Is there a gap in a chain that penalizes one entangled pair state?

Each site of an infinite chain has the states |0⟩, |1⟩, |2⟩, |3⟩, and H = Σhᵢ, where hᵢ acts on 2 consecutive sites as P₁, the projector on
P₁: |03⟩ − |11⟩ + 2|22⟩ − 3|30⟩
Bound Δ, the infimum of the positive spectrum over all finite defects and domain walls between zero-energy states.

All bounds are rounded outwards (lower ones down, upper ones up). The percentage width comes from the printed bounds, as does the percentage after “at least”, which is rounded down.

The moves conserve the count N(1) + N(2) + 2N(3). Up to period 3, the repeating patterns on which no term acts are 0, 3, 01, 02, 12, 13, 23, 001, 002, 012, 021, 123, 132, 133 and 233.

Upper bounds. H maps a finite defect in such patterns only to other shapes and positions of it, and any positive level among these is at least Δ (z is the Bloch phase per step, tried at ±1). A search of hundreds of defects for low levels gave these examples:
- …000 3 000…, …000 11 000… and …000 22 000… form a closed class, which travels in steps of 1. On it 15H = [[10−3z−3z⁻¹,−1+3z⁻¹,2−6z⁻¹], [−1+3z,1,−2], [2−6z,−2,4]]. At z = 1 there are 2 zero modes, and the next level is 3/5.
- …0202 2020… reaches more than 1000 shapes. Keeping 3, 10, 40, 200, 1000 of them, always adding the narrowest neighbour (widths up to 2, 3, 8, 35, 168), and minimizing ⟨H²⟩/⟨H⟩, which ignores zero modes, gives Δ ≤ 0.800, 0.612, 0.549, 0.535, 0.534.

On 3 sites, h₁+h₂ splits the strings on which it acts into connected classes:
003 011 022 030 110 220 300 (and 1 more with this spectrum): [[1,−1,2,−3,0,0,0], [−1,1,−2,3,0,0,0], [2,−2,4,−6,0,0,0], [−3,3,−6,10,−1,2,−3], [0,0,0,−1,1,−2,3], [0,0,0,2,−2,4,−6], [0,0,0,−3,3,−6,9]]/15, eigenvalues 0 (×5), 4/5, 6/5
031 103 111 122 130 221 301: [[1,0,−1,0,0,2,−3], [0,1,−1,2,−3,0,0], [−1,−1,2,−2,3,−2,3], [0,2,−2,4,−6,0,0], [0,−3,3,−6,9,0,0], [2,0,−2,0,0,4,−6], [−3,0,3,0,0,−6,9]]/15, eigenvalues 0 (×5), 14/15, 16/15
032 112 203 211 222 230 302: [[1,−1,0,0,2,0,−3], [−1,1,0,0,−2,0,3], [0,0,1,−1,2,−3,0], [0,0,−1,1,−2,3,0], [2,−2,2,−2,8,−6,−6], [0,0,−3,3,−6,9,0], [−3,3,0,0,−6,0,9]]/15, eigenvalues 0 (×5), 11/15, 19/15

A short certificate, checked exactly, is M = {h₁,h₂} + (4/15)h₁ + (4/15)h₂ ≥ 0, with h² = h. The anticommutators have total weight 1 at distance 1, as in H², and farther terms commute and have products ≥ 0. So the translates of M add up to at most H² − (7/15)H, and Δ ≥ 7/15. On each class of connected states on which a term acts, M is
003 011 022 030 110 220 300 (and 1 more with this spectrum): eigenvalues 0 (×5), 4/75, 14/25
031 103 111 122 130 221 301: eigenvalues 0 (×5), 14/75, 16/45
032 112 203 211 222 230 302: eigenvalues 0 (×6), 152/225

Lower bounds. Let εₘ be the least nonzero level of m consecutive terms with open ends. Terms more than 1 apart commute, so their products are ≥ 0, and ‖h‖ ≤ 1. Squaring the block and adding its translates, as Knabe did, then gives Δ ≥ (mεₘ − 1)/(m − 1). Gosset and Mozgunov's weights j(m + 1 − j) on the terms give (25/18)(ε₃ − 3/10) at m = 3. More flexibly, a semidefinite program makes Σᵢⱼhᵢhⱼ/(m − |i − j|) − γΣhᵢ/m + Y⊗1 − 1⊗Y ≥ 0 on the block, where Y acts on the excited states of m − 1 terms, within each class of strings that they connect. Over all translates Y cancels and only distant products are missing, so H² ≥ γH and Δ ≥ γ.
m | largest matrix | εₘ ≥ | in the class of | Knabe | Gosset–Mozgunov | unknowns in Y | γ | seconds
2 | 7 | 11/15 | 032 | 7/15 | 7/15 | 1 | 0.466 | 0.02
3 | 28 | 0.6435 | 0033 | 0.465 | 0.477 | 12 | 0.506 | 0.07
4 | 58 | 0.5976 | 00332 | 0.463 | 0.473 | 138 | 0.510 | 0.3
5 | 232 | 0.5724 | 000333 | 0.4655 | 0.469 | 1660 | 0.510 | 3

What mattered at m = 5. Each version of that inequality is limited by a worst block state (uncertified), whose products at distance 0, 1, … add up to about the best γ, in units of its energy. With Y = 0 it has 9, 25, 32, 25, 9% of its energy on successive terms, whereas Y forces equal shares.
version | products by distance | γ
Y = 0 | 1.000, −0.536, 0.002, ≈0, ≈0 | 0.466
no products beyond distance 1 | 1.000, −0.500 | 0.499
full | 1.000, −0.491, 0.002, ≈0, ≈0 | 0.510

So 0.510 ≤ Δ ≤ 0.534, a width of 4.5% of the upper bound. The level ε₅ exceeds Δ by at least 7.1%.